Casimir inequalities for a spin-½ Heisenberg strip with four sites, one triangle and one pentagon per cell

Each cell n ∈ ℤ has spins aₙ, bₙ, cₙ and dₙ of length ½ (ħ = 1), and

H = Σₙ [aₙ·bₙ + bₙ·cₙ + aₙ·cₙ + bₙ·dₙ + dₙ·bₙ₊₁ + cₙ·aₙ₊₁].

Bound the ground-state energy per cell, e, in exact rationals by adding angular momenta.

Bounds and percentage ranges are rounded outwards (lower ends down, upper ends up), but a fraction's decimal after ≈ is rounded to the nearest. The gap and percentages come from the printed bounds.

Averaged over n, let x = ⟨aₙ·bₙ + bₙ·cₙ⟩/2, y = ⟨aₙ·cₙ⟩, z = ⟨bₙ·dₙ + dₙ·bₙ₊₁⟩/2 and u = ⟨cₙ·aₙ₊₁⟩, so that e = 2x + y + 2z + u. A block here is two groups of spins, with one coupling inside each and one between them. The pairs in a group of total length A add up to [A(A + 1) − Σs(s + 1)]/2, and groups of lengths A ≥ B have a scalar product in [−B(A + 1), AB]. A block's lowest level, averaged over its images under the lattice's symmetries, is a linear inequality on the means, and a linear program combines these.

Single bonds give x ≥ −3/4, y ≥ −3/4, z ≥ −3/4 and u ≥ −3/4, so e ≥ −3/2 − 3/4 − 3/2 − 3/4 = −9/2 = −4.5.

Blocks of three spins:
- (a₁ + b₁ + c₁)² ≥ 3/4 (spin ½ or more) puts its three pairs' sum at or above (3/4 − 3×3/4)/2, so 2x + y ≥ −3/4 (the last optimum had −9/4).
- d₁·(b₁ + b₂) ≥ −½×(1 + 1), so z ≥ −1/2 (was −3/4).
Then e = (2x + y) + 2z + u ≥ −3/4 − 1 − 3/4 = −5/2 = −2.5. An optimal point is x = −1/4, y = −1/4, z = −1/2, u = −3/4. Such blocks of four, five or six gain nothing in x, y, z and u alone.

Bring in the uncoupled p = ⟨bₙ·aₙ₊₁ + cₙ·bₙ₊₁⟩/2 and q = ⟨aₙ·aₙ₊₁ + cₙ·cₙ₊₁⟩/2, which must cancel in the end:
- With a₁ + b₁ + a₂ of length ½ or 3/2, 3 c₁·(a₁ + b₁ + a₂) + a₁·b₁ + a₁·a₂ + b₁·a₂ is at least −9/4 − 3/4 = −3 or −15/4 + 3/4 = −3, so 4x + 3y + 3u + p + q ≥ −3.
- b₂·(d₁ + a₂ + d₂) ≥ −½×(3/2 + 1), so x + 2z ≥ −5/4.
- With a₁ + b₁ of length 0 or 1, −2 a₂·(a₁ + b₁) + a₁·b₁ is at least 0 − 3/4 = −3/4 or −1 + 1/4 = −3/4, so x − 2p − 2q ≥ −3/4.
Then e = (1/3)(4x + 3y + 3u + p + q) + (1/2)(x + 2z) + (1/6)(x − 2p − 2q) + z ≥ −1 − 5/8 − 1/8 − 1/2 = −9/4 = −2.25. An optimal point is x = −1/4, y = −1/12, z = −1/2, u = −2/3, p = 1/6, q = 1/12.

Bring in the uncoupled r = ⟨cₙ·dₙ + dₙ·aₙ₊₁⟩/2 and t = ⟨bₙ·bₙ₊₁⟩, which must cancel in the end:
- With b₁ + c₁ of length 0 or 1, 2 (b₁ + c₁)·(a₁ + d₁ + a₂) + 5 b₁·c₁ is at least 0 − 15/4 = −15/4 or −5 + 5/4 = −15/4, so 7x + 2y + 2z + 2u + 2p + 2r ≥ −15/4.
- With b₁ + c₁ of length 0 or 1, −2 b₂·(b₁ + c₁) + b₁·c₁ is at least 0 − 3/4 = −3/4 or −1 + 1/4 = −3/4, so x − 2p − 2t ≥ −3/4.
- (b₁ + d₁ + b₂)² ≥ 3/4 (spin ½ or more) puts its three pairs' sum at or above (3/4 − 3×3/4)/2, so 2z + t ≥ −3/4.
- With c₁ + a₂ of length 0 or 1, −2 d₁·(c₁ + a₂) + c₁·a₂ is at least 0 − 3/4 = −3/4 or −1 + 1/4 = −3/4, so u − 4r ≥ −3/4.
Then e = (1/21)(2x + y) + (2/21)(7x + 2y + 2z + 2u + 2p + 2r) + (16/63)(4x + 3y + 3u + p + q) + (8/63)(x − 2p − 2q) + (2/21)(x − 2p − 2t) + (10/7)z + (4/21)(2z + t) + (1/21)(u − 4r) ≥ −1/28 − 5/14 − 16/21 − 2/21 − 1/14 − 5/7 − 1/7 − 1/28 = −31/14 ≈ −2.2143. An optimal point is x = −5/28, y = −11/28, z = −1/2, u = −13/28, p = 1/28, q = 1/4, r = 1/14, t = 1/4.

All two-group blocks of up to six among seven consecutive spins (ordered a₁, b₁, c₁, d₁, a₂, …), with 15 unknowns, give e ≥ −63/29 ≈ −2.1724 from 11 inequalities, a separate certificate that is not printed. The uncoupled p, q, r and t were picked with hindsight, by trying subsets of the means in this program's certificate.

From above, take products of blocks in which two groups at full length are coupled to their least total spin. The projection theorem gives the moments, and a bond between blocks has their product. Periods of 1 and 2 cells were searched.
- Single spins, repeated every cell: point a₁, d₁ up and b₁, c₁ down. Then x = (−1/4 + 1/4)/2 = 0, y = −1/4, z = −1/4 and u = −1/4, so e ≤ −1.
- Pairs, repeated every cell: couple a₁ with c₁ to a singlet, so that ⟨a₁·c₁⟩ = −3/4; likewise b₁ with d₁. Then x = 0, y = −3/4, z = (−3/4 + 0)/2 = −3/8 and u = 0, so e ≤ −3/2 = −1.5.
- Up to five spins: nothing lower was found.

Numerically, weighted clusters of 13 spins certify e ≥ −1.912 (0.5 s for the best cluster tried), and a matrix-product state of bond dimension 32 certifies e ≤ −1.856 (0.8 s). The gap between the rational bounds −63/29 (from all two-group blocks) and −3/2 is 0.672, about 36% of |e| ≈ 1.856. By the numerical bounds, the rational lower bound's own error is 38 to 48% of that gap.

The matrix-product state has x = −0.101, y = −0.267, z = −0.414, u = −0.560, p = 0.060, q = 0.151, r = −0.00005 and t = 0.150 (uncertified). Its excess over −31/14 is the sum of each inequality's slack times its multiplier:

inequality | slack | multiplier | product
2x + y ≥ −3/4 | 0.281 | 1/21 | 0.013
7x + 2y + 2z + 2u + 2p + 2r ≥ −15/4 | 0.681 | 2/21 | 0.065
4x + 3y + 3u + p + q ≥ −3 | 0.326 | 16/63 | 0.083
x − 2p − 2q ≥ −3/4 | 0.227 | 8/63 | 0.029
x − 2p − 2t ≥ −3/4 | 0.229 | 2/21 | 0.022
z ≥ −1/2 | 0.086 | 10/7 | 0.123
2z + t ≥ −3/4 | 0.072 | 4/21 | 0.014
u − 4r ≥ −3/4 | 0.190 | 1/21 | 0.009

These products, from the rounded means, add up to 0.358.